Rydberg blockade on a 12-site patch of the maple-leaf lattice, at detuning Δ = 3

12 atoms sit on a triangular grid of spacing 1 (dots are empty):
   .   .   .   .   1
 .   .   .   .   2
   .   .   3   4   .
 5   6   7   .   8
   .   .   9  10   .
 .   .   .   .  11
   .   .   .   .  12
A radius of 1.3 blockades 12 pairs: 1–2, 2–4, 3–4, 3–7, 4–8, 5–6, 6–7, 7–9, 8–10, 9–10, 10–11, 11–12. No such pair may be doubly excited. In units of half the Rabi frequency, H = −Σ σˣᵢ − Δk on the allowed configurations, where k counts excited atoms and Δ = 3. Bound the lowest energy E₀.

Bounds, including those on Hψ/ψ, ⟨k⟩ and the cliques' levels, are rounded outwards (lower ones down, upper ones up). Widths come from the printed bounds.

Keeping the blockade only inside the cliques {1,2}, {3,7}, {4,8}, {5,6}, {9,10}, {11,12} enlarges the space, which can only lower the energy. Each clique is then a superatom whose drive grows as √size, with lowest level −(3 + √(9 + 4×2))/2 > −3.562, so E₀ ≥ −6×3.562 = −21.372.

Off-diagonal elements are ≤ 0, so E₀ ≥ min Hψ/ψ for any ψ > 0 (Barta). The N(k) configurations with k excitations leave at most F(k) atoms free to be excited. Take ψ = 1.78ᵏ. Then Hψ/ψ (last column) is lowest for an excited set that leaves the most free:
k | N | such a set | its free atoms | F | −k/1.78 − 3k − 1.78F ≥
0 | 1 | {} | {1…12} | 12 | −21.36
1 | 12 | {1} | {3…12} | 10 | −21.37
2 | 54 | {1,5} | {3,4,7…12} | 8 | −21.37
3 | 115 | {1,5,12} | {3,4,7,8,9,10} | 6 | −21.37
4 | 120 | {1,3,8,9} | {5,6,11,12} | 4 | −21.37
5 | 57 | {1,3,5,8,9} | {11,12} | 2 | −21.37
6 | 9 | {1,3,5,8,9,11} | {} | 0 | −21.38
So this ψ gives E₀ ≥ −21.38. From above, ψ = 2.9ᵏ weights the rows by N×8.41ᵏ, mostly k = 3 (1.1%), k = 4 (9.6%), k = 5 (38.3%) and k = 6 (50.9%). The unrounded weights give ⟨k⟩ ≥ 5.389, so E₀ ≤ −(3 + 2/2.9)⟨k⟩ ≤ −19.88.

Now let ψ be any function of k. Barta gives E₀ ≥ −21.37 if every ratio r(k) = ψ(k+1)/ψ(k) has F(k)r(k) ≤ 21.37 − 3k − k/r(k−1). Rounding each down:
  r(0) = 21.37/12 → 1.7808
  r(1) = (21.37 − 3 − 1/1.7808)/10 → 1.7808
  r(2) = (21.37 − 6 − 2/1.7808)/8 → 1.7808
  r(3) = (21.37 − 9 − 3/1.7808)/6 → 1.7808
  r(4) = (21.37 − 12 − 4/1.7808)/4 → 1.7809
  r(5) = (21.37 − 15 − 5/1.7809)/2 → 1.7812
and finally 21.37 − 18 − 6/1.7812 ≈ 0.0015 ≥ 0. This is a tridiagonal eigenproblem with squared off-diagonals (k+1)F(k) = 12, 20, 24, 24, 20, 12. Rayleigh's upper bound replaces F(k) by its mean (k+1)N(k+1)/N(k), giving 12, 2²×54/12 ≈ 18.0, 3²×115/54 ≈ 19.2, 4²×120/115 ≈ 16.7, 5²×57/120 ≈ 11.9, 6²×9/57 ≈ 5.68.

Barta's and Rayleigh's bounds, each optimized separately, with parameters counted after symmetry and widths relative to the 2.5962 that driving provably gains below −18:
  ψ(k), from the two tridiagonal eigenvalues (6 parameters): [−21.3694, −19.9104], 56%
  a factor per excited atom (4 parameters): [−21.3694, −20.5960], 30%
  × a function of k (9 parameters): [−21.1116, −20.5960], 20%
  × a factor per free atom (12 parameters): [−20.6035, −20.5962], 0.28%
  × pair factors at distance 2 in the blockade graph (14 parameters): [−20.5999, −20.5962], 0.14%
  eigenvector (all 368 configurations): [−20.5963, −20.5962]

Eigenvectors also give E₀ ≥ −19.2725 at Δ = 2.75 and −21.9392 at 3.25. By concavity in Δ, the ground state's ⟨k⟩ lies between 4(20.5962 − 19.2725) = 5.2948 and 4(21.9392 − 20.5962) = 5.372. So a measurement finds one of the 9 maximum independent sets with probability ≥ ⟨k⟩ − 5 ≥ 0.2948 (numerically 0.49).